An electron and a repulsive charge in a disc with a magnetic field: hypervirial bounds

In effective atomic units, H = ½(−i∇ + A)² + 1/r acts in the 2D continuum region r < 1, with ψ = 0 at r = 1. The vector potential A_φ = 2r describes a uniform field B = 4. States go as e^(imφ). Use moments of the density to locate E, the second level with m = 0, and its force on the wall at r = R = 1, meaning −∂E/∂R at fixed potential. Levels are counted within that sector.

Bounds, including intermediate ones, are rounded outwards (lower ones down, upper ones up). Gaps come from the printed numbers.

Here ½(m/r + A_φ)² = 2r². With r = x and e = 2E, u = √r × (radial function) obeys −u″ + Qu = eu, where Q = −(1/4)/x² + 2/x + 4x². Let ∫u² dx = 1 and w = u′(1)². For g(0) = 0, the commutator with g∂ + ∂g gives ⟨Dg⟩ = g(1)w, where Dg = ½g‴ + 2(e − Q)g′ − Q′g. So
  g = x: w = 2e − 2⟨1/x⟩ − 16⟨x²⟩
  g = x²: w = 4e⟨x⟩ + ½⟨1/x⟩ − 6 − 24⟨x³⟩
  g = x³: w = 6e⟨x²⟩ + 4 − 10⟨x⟩ − 32⟨x⁴⟩
  g = x⁴: w = 8e⟨x³⟩ + (27/2)⟨x⟩ − 14⟨x²⟩ − 40⟨x⁵⟩
  g = x⁵: w = 10e⟨x⁴⟩ + 32⟨x²⟩ − 18⟨x³⟩ − 48⟨x⁶⟩
  g = x⁶: w = 12e⟨x⁵⟩ + (125/2)⟨x³⟩ − 22⟨x⁴⟩ − 56⟨x⁷⟩
  g = x⁷: w = 14e⟨x⁶⟩ + 108⟨x⁴⟩ − 26⟨x⁵⟩ − 64⟨x⁸⟩
  g = x⁸: w = 16e⟨x⁷⟩ + (343/2)⟨x⁵⟩ − 30⟨x⁶⟩ − 72⟨x⁹⟩
If Dg > 0 inside and g(1) ≤ 0, the two sides have opposite signs, so no level has that e. Dg is linear in e, so checking two energies excludes all between. The windows below are placed knowing the levels, from local-energy bounds.

g = −5x − 18x² + 34x³ + 296x⁴ − 795x⁵ + 688x⁶ − 200x⁷ has g(1) = 0 and
  x·Dg = e(−10x − 72x² + 204x³ + 2368x⁴ − 7950x⁵ + 8256x⁶ − 2800x⁷) + 1 + 244x + 3656x² − 29504x³ + 57742x⁴ − 37824x⁵ − 6640x⁶ + 38160x⁷ − 38528x⁸ + 12800x⁹.
At e = 17 that is 1 + 74x + 2432x² − 26036x³ + 97998x⁴ − 172974x⁵ + 133712x⁶ − 9440x⁷ − 38528x⁸ + 12800x⁹, which stays above 0.85 on 0 < x < 1, coming closest near x = 0.46.
At e = 26 that is 1 − 16x + 1784x² − 24200x³ + 119310x⁴ − 244524x⁵ + 208016x⁶ − 34640x⁷ − 38528x⁸ + 12800x⁹, which stays above 0.65 on 0 < x < 1, coming closest near x = 0.18.
This excludes 17 ≤ e ≤ 26.

g = −x − x² − 3x³ + 120x⁴ − 391x⁵ + 515x⁶ − 310x⁷ + 71x⁸ has g(1) = 0 and
  x·Dg = e(−2x − 4x² − 18x³ + 960x⁴ − 3910x⁵ + 6180x⁶ − 4340x⁷ + 1136x⁸) + 3/2 − 6x + 1650x² − 14176x³ + (78499/2)x⁴ − 44714x⁵ + (30873/2)x⁶ + 16638x⁷ − 28840x⁸ + 19840x⁹ − 5112x¹⁰.
At e = 28 that is 3/2 − 62x + 1538x² − 14680x³ + (132259/2)x⁴ − 154194x⁵ + (376953/2)x⁶ − 104882x⁷ + 2968x⁸ + 19840x⁹ − 5112x¹⁰, which stays above 0.18 on 0 < x < 1, coming closest near x = 0.24.
At e = 30 that is 3/2 − 66x + 1530x² − 14716x³ + (136099/2)x⁴ − 162014x⁵ + (401673/2)x⁶ − 113562x⁷ + 5240x⁸ + 19840x⁹ − 5112x¹⁰, which stays above 0.21 on 0 < x < 1, coming closest near x = 0.21.
This excludes 28 ≤ e ≤ 30.

Local-energy bounds show that the second level is the only one between e = 30 and 63, with the next Δ ≈ 45.6 higher. For each degree of g, linear programs extend chains of excluded windows inwards from those two values until the steps become small, each aimed part of the way to the known level and checked exactly. On what is left, any g with g(1) = 1 puts w between the extremes of Dg.
degree | new windows | e ≥ | e ≤ | gap/Δ | w ≥ | w ≤ | seconds
4 | 0 | 30 | 63 | 0.72 | – | – | 0.04
6 | 0 | 30 | 63 | 0.72 | – | – | 0.06
8 | 3 | 32 | 63 | 0.68 | – | – | 0.1
10 | 14 | 36.7 | 45.8 | 0.20 | 57 | 80 | 0.4
12 | 16 | 38.6 | 41.9 | 0.072 | 63.6 | 71.8 | 0.5
14 | 22 | 39.2 | 40.7 | 0.033 | 65.3 | 69.1 | 0.8
16 | 16 | 39.47 | 40.46 | 0.022 | 65.9 | 68.5 | 0.8
The best of these give 19.73 ≤ E ≤ 20.23, and the force w/(2R³) = w/2 lies between 32.9 and 34.3.

The eigenfunction has e ≈ 39.98, ⟨1/x⟩ ≈ 3.919, ⟨x⟩ ≈ 0.4786 and ⟨x²⟩ ≈ 0.3057 (uncertified), so the first relation reads w ≈ 79.96 − 7.84 − 4.89 ≈ 67.2.